A local average in the hard-core lattice gas on the quartz net with two types of bond

The infinite quartz net has sites A, B and C in each cell (x,y,z). With a bare letter meaning cell 0, the bonds of type 1 are the translates of A–B, A–B(−1,0,0), A–C(−1,0,−1) and A–C(0,−1,−1); those of type 2 are the translates of B–C and B–C(0,−1,0). Each site holds n = 0 or 1 particles. The Boltzmann weight has a factor (1 − nᵢnⱼ) for each bond of type 1 and (1/2)^(nᵢnⱼ) for each bond of type 2. Bound ⟨nᵢ⟩ on site B, averaged over the lattice's symmetries, in any periodic Gibbs state.

Bounds are rounded outwards (lower ones down, upper ones up), and the gaps between them come from the printed numbers.

Averaging over lattice symmetries keeps a state Gibbs. In a Gibbs state any finite set of free sites has Boltzmann probabilities given its boundary (the Dobrushin–Lanford–Ruelle equations), but the boundary's distribution is unknown. So any quantity's average lies between its least and greatest conditional mean, and terms that average to zero by symmetry may be added to it first. The tables give these conditional means, with one boundary state for each distinct row of means, and in each ⟨X⟩ is the wanted average. Boundary states that break an exclusion, or leave the free sites no allowed state, cannot occur and are left out.

Let site 0 = B be free, with the boundary 1 = A, 2 = A(1,0,0), 3 = C, 4 = C(0,−1,0). Take X = n₀ and Y = (n₃ + n₄)/2. By symmetry ⟨X⟩ = ⟨Y⟩.
boundary | odds 0:1 | X | Y | X − (X − Y) | X − (3/13)(X − Y)
0000 | 1:1 | 1/2 | 0 | 0 | 5/13
0001 | 2:1 | 1/3 | 1/2 | 0.500 | 0.372
0011 | 4:1 | 1/5 | 1 | 1.000 | 5/13
0100 | 1:0 | 0 | 0 | 0 | 0
0101 | 1:0 | 0 | 1/2 | 0.500 | 0.115
0111 | 1:0 | 0 | 1 | 1.000 | 0.231
X − (X − Y) is least at 0000 and 0100, so ⟨X⟩ ≥ 0. X − (3/13)(X − Y) is greatest at 0000 and 0011, so ⟨X⟩ ≤ 5/13.

Let sites 0 = B(−1,0,0) and 1 = A be free, with the boundary 2 = A(−1,0,0), 3 = C(−1,0,0), 4 = C(−1,−1,0), 5 = B, 6 = C(−1,0,−1), 7 = C(0,−1,−1). Take X = n₀, Y = n₃, V = n₁ and W = n₂. By symmetry ⟨X⟩ = ⟨Y⟩ and ⟨V⟩ = ⟨W⟩.
boundary | odds 00:01:10 | X | Y | V | W | X − (1/10)(X − Y) − (1/5)(V − W) | X − (1/7)(X − Y) − (2/7)(V − W)
000000 | 1:1:1 | 1/3 | 0 | 1/3 | 0 | 0.233 | 0.190
000001 | 1:0:1 | 1/2 | 0 | 0 | 0 | 0.450 | 3/7
001000 | 2:2:1 | 1/5 | 0 | 2/5 | 0 | 1/10 | 0.057
001001 | 2:0:1 | 1/3 | 0 | 0 | 0 | 0.300 | 0.286
010000 | 2:2:1 | 1/5 | 1 | 2/5 | 0 | 0.200 | 0.200
010001 | 2:0:1 | 1/3 | 1 | 0 | 0 | 0.400 | 3/7
011000 | 4:4:1 | 1/9 | 1 | 4/9 | 0 | 0.111 | 0.111
011001 | 4:0:1 | 1/5 | 1 | 0 | 0 | 0.280 | 0.314
100000 | 1:1:0 | 0 | 0 | 1/2 | 1 | 1/10 | 0.143
100001 | 1:0:0 | 0 | 0 | 0 | 1 | 0.200 | 0.286
110000 | 1:1:0 | 0 | 1 | 1/2 | 1 | 0.200 | 0.286
110001 | 1:0:0 | 0 | 1 | 0 | 1 | 0.300 | 3/7
X − (1/10)(X − Y) − (1/5)(V − W) is least at 001000 and 100000, so ⟨X⟩ ≥ 1/10. X − (1/7)(X − Y) − (2/7)(V − W) is greatest at 000001, 010001 and 110001, so ⟨X⟩ ≤ 3/7.

Using every such identity gives a linear program for the boundary states' probabilities. Each row below adds one set of free sites, which replaces any that it contains. Gaps are relative to |⟨nᵢ⟩|, which is 0.299 at the last row's midpoint.
region added | unknowns | ⟨nᵢ⟩ ≥ | ⟨nᵢ⟩ ≤ | gap | time
each single site | 17 | 0.000 | 0.385 | 129% | 0.01 s
C(0,−1,0), B | 43 | 0.000 | 0.380 | 127% | 0.01 s
B(−1,0,0), A | 100 | 0.282 | 0.312 | 10% | 0.03 s
B, C, B(0,1,0) | 200 | 0.283 | 0.312 | 9.7% | 0.04 s
B(−1,0,0), A, B | 272 | 0.288 | 0.307 | 6.4% | 0.04 s
C(0,−1,0), B, C, B(0,1,0) | 664 | 0.288 | 0.307 | 6.4% | 0.3 s
C(0,−1,0), B(−1,0,0), C(−1,0,0), A, B | 1,584 | 0.291 | 0.306 | 5.0% | 3 s
C(0,−1,0), B(−1,0,0), C(−1,0,0), A, B, A(0,0,1) | 1,600 | 0.291 | 0.306 | 5.0% | 2 s

In row 5, the range is [0.000, 0.501] from one region and its own symmetries alone, [0.222, 0.357] with identities between single sites and [0.286, 0.312] with those between pairs. With the weight (1/2)^(nᵢnⱼ) changed to w^(nᵢnⱼ), row 5 gives [0.224, 0.270] at w = 1/5, [0.251, 0.283] at w = 1/3, [0.329, 0.343] at w = 2/3 and [0.363, 0.378] at w = 4/5.